Onsager's bound for 40 ions in a round harmonic trap

40 classical point ions move in three dimensions: 10 of kind A (charge q = 1, stiffness s = 1) and 30 of kind B (charge q = 1, stiffness s = 4). A pair at distance r has the energy qq′/r, and the trap gives each particle qsρ²/2, where ρ is its distance from the centre. Enclose the lowest energy E₀.

Bounds are rounded outwards (lower ones down, upper ones up). Percentage gaps come from the printed bounds.

Onsager's idea is to smear each charge over a ball of radius a. By Newton's theorem that can only lower the repulsions, and it adds the self-energy 3q²/(5a). The result is a charged fluid, whose energy is convex in its density, so it can't lie below the fluid's equilibrium.

The fluid. A layer that encloses the charge y balances at ρ³ = y/s, and adds (3/2)(sy²)^(1/3) per unit charge, whose integral is 0.9(sy⁵)^(1/3). Stiffer kinds lie inside, with empty gaps between them.
kind | y | ρ | energy
B | 0 to 30 | 0 to 1.957 | 413.807
A | 30 to 40 | 3.107 to 3.42 | 160.376
The total is 574.183.

Smearing also raises a particle's trap energy by (3/10)qsa². The two costs are least at a³ = q/s, when the ball has the fluid's density, and then total 0.9q²/a. The table uses the unrounded a.
kind | a | cost each | cost in all
A | 1 | 0.9 | 9.000
B | 0.63 | 1.42866 | 42.860
Subtracting 51.860 gives E₀ ≥ 522.32.

The best of 300 numerical descents gives 522.32 ≤ E₀ ≤ 527.01. Its particles lie at these ρ:
kind | fluid | crystal | 2a | median distance to the nearest particle of any kind
A | 3.11–3.42 | 10 at 3.21 | 2.00 | 1.84
B | 0.00–1.96 | 4 at 0.60–0.66, 26 at 1.44–1.57 | 1.26 | 1.03

Overlapping balls account for 2.4% of the gap (uncertified, from unrounded values): 92 BB pairs within 1.26, the closest at 1.01. The rest is the smeared crystal's energy above the fluid's. Relative to the correlation energy, 47.17, by which the crystal undercuts the 574.183 of the fluid, the gap is 9.9%. Other shapes, each at its best size, do no better:
smearing | lower bound | gap
hollow spheres | 519.73 | 15%
Gaussian clouds | 520.56 | 14%
balls of one radius, 0.675 | 520.85 | 13%

By the virial theorem the trap holds a third of E₀, so in any ground state its energy is between 174.10 and 175.67.